A donor in a prolate valley and a parabolic well

The masses along x, y and z are 1, 1 and 5. In effective atomic units H = ½p_x² + ½p_y² + 0.1p_z² + 0.025z² − 1/r. Enclose E, the second level with L_z = m = 2 and even parity under z → −z, in the 3D continuum.

Bounds are rounded outwards (lower ones down, upper ones up). Gaps and percentages come from the printed numbers.

Without the attraction the spectrum starts at E₀ = 0.05, the zero-point energy of the well.

Lowering every inverse mass to 0.2 and dropping the harmonic term leaves a Coulomb level with n = 4, so E ≥ −1/(2·0.2·4²) ≥ −0.15625.

To prove E ≥ ε, show that H − ε has at most one negative eigenvalue. For a share t of the kinetic energy, write H − ε = [t(p² + λ²)/2 − 1/r] + W. The bracket is diagonal in the Sturmians, which are Coulomb functions with the common exponent λ and ⟨1/r⟩ = 1. Its entries are tλn − 1, with n = radial nodes + ℓ + 1, so only the first few are negative. W is a sum of squares ‖Xψ‖². Projecting each Xψ on a few Sturmians can only lower it, and leaves a finite matrix (Bazley–Fox).

Take t = 0.2, λ = 0.72 and ε = −0.05185, so that W = 0.4(p_x² + p_y²) + 0.025z² + 0.00001. Drop the last term, which is positive. Let c₁ to c₈ be ψ's coefficients on (nℓ) = 3d, 4d, 5d, 5g, 6d, 6g, 7d, 7g. The bracket is nonnegative on all others, and on these it gives
  −0.568c₁² − 0.424c₂² − 0.28c₃² − 0.28c₄² − 0.136c₅² − 0.136c₆² + 0.008c₇² + 0.008c₈².
Projected on n ≤ 5, the term in p_x² + p_y² adds
  0.7296(c₁ + (17√6/114)c₂ − 0.1149c₃ + (25√7/266)c₄ − (2√14/133)c₅ + 0.07863c₆)²
  + 0.7731(c₂ + (9√14/119)c₃ − (√42/714)c₄ − (4√21/119)c₅ + 0.2153c₆)²
  + 0.5228(c₃ − (√3/54)c₄ + (√6/4)c₅ − (√30/54)c₆)²
  + 0.3200(c₄ + (√10/10)c₆)²
  + 0.2880(c₅)²
  + 0.2880(c₆)².
The term in z² adds
  0.4019(c₁ − (√6/2)c₂ + (√21/7)c₃ + (5√7/7)c₄ − (√14/28)c₅ − (√70/14)c₆)²
  + 0.6028(c₂ − (3√14/7)c₃ − (10√42/63)c₄ + (3√21/14)c₅ + 2.114c₆ − (√21/21)c₇ − (√2310/63)c₈)².
The sum has the diagonal 0.564, 1.65, 2.04, 2.16, 0.957, 3.07, 0.0367, 0.359. Eliminating c₈ down to c₁ gives the pivots 0.359, 0.0086, 0.429, 0.388, 1.18, 0.149, −0.262, 0.722. With only one negative pivot, E ≥ −0.05185.

Now every square is projected on n ≤ N + 1 and ℓ ≤ max ℓ + 1. The upper bound is Rayleigh–Ritz's on n ≤ N, with its own λ, and both are checked in interval arithmetic.
N | max ℓ | functions | λ | t | lower | upper | gap/binding | seconds, given λ
4 | 3 | 2 | 0.75 | 0.2 | −0.057 | 0.30 | 9.1 | 0.03
5 | 4 | 4 | 0.75 | 0.17 | −0.041 | 0.19 | 5.9 | 0.04
7 | 6 | 9 | 0.75 | 0.14 | −0.025 | 0.107 | 3.4 | 0.04
9 | 8 | 16 | 1 | 0.084 | −0.014 | 0.069 | 2.1 | 0.04
12 | 11 | 30 | 1 | 0.069 | −0.003 | 0.049 | 1.3 | 0.04
16 | 15 | 56 | 1.2 | 0.047 | 0.0036 | 0.030 | 0.67 | 0.06
22 | 19 | 108 | 1.2 | 0.043 | 0.0076 | 0.021 | 0.34 | 0.08
30 | 23 | 198 | 1.5 | 0.029 | 0.0092 | 0.0157 | 0.17 | 0.1
42 | 29 | 378 | 2 | 0.017 | 0.00998 | 0.0123 | 0.059 | 0.2
57 | 37 | 684 | 2.5 | 0.011 | 0.01017 | 0.01076 | 0.015 | 0.8
λ and t are only roughly tuned in each row, so a row can do worse than an earlier bound. The binding energy obeys 0.03924 ≤ E₀ − E ≤ 0.03983, and relative gaps use its lower end. The earlier lower bounds fall short of the best upper one by 426% (heaviest mass) and 160% (the worked projection).

At N = 30 and ε = 0.0092, W = 0.4855(p_x² + p_y²) + 0.0855|p_z − ½iz|² + 0.003625z² + 0.000925. Without the term in p_x² + p_y², the bound is −0.83; without |p_z − ½iz|², the bound is 0.0062; without z², the bound is 0.0060.

Keeping only the lowest angular momenta, at N = 30 and the same λ, with t searched afresh:
max ℓ | its weight in ψ at N = 57 (uncertified) | lower | upper
2 | 0.3423 | −0.083 | 0.26
4 | 0.1804 | −0.054 | 0.15
6 | 0.1304 | −0.034 | 0.093
8 | 0.0996 | −0.022 | 0.066
10 | 0.0753 | −0.012 | 0.049

The best Ritz function's moments (uncertified) are ⟨1/r⟩ ≈ 0.0812, ⟨x² + y²⟩ ≈ 301, ⟨z²⟩ ≈ 1.03, ⟨p_x² + p_y²⟩ ≈ 0.0830 and ⟨p_z²⟩ ≈ 0.248.

Other levels, bounded the same way:
sector | level | lower | upper | level − E ≥ | ≤
m = 0, even in z | 1 | −0.787024 | −0.787009 | −0.797784 | −0.797179
m = 1, even in z | 1 | −0.137428 | −0.137423 | −0.148188 | −0.147593
m = 2, even in z | 1 | −0.027039 | −0.027015 | −0.037799 | −0.037185

Varying the coefficient of z²:
coefficient of z² | E₀ | binding at least | at most
0.004 | 0.02 | 0.038916 | 0.038977
0.016 | 0.04 | 0.0386 | 0.0398
0.025 | 0.05 | 0.03924 | 0.03983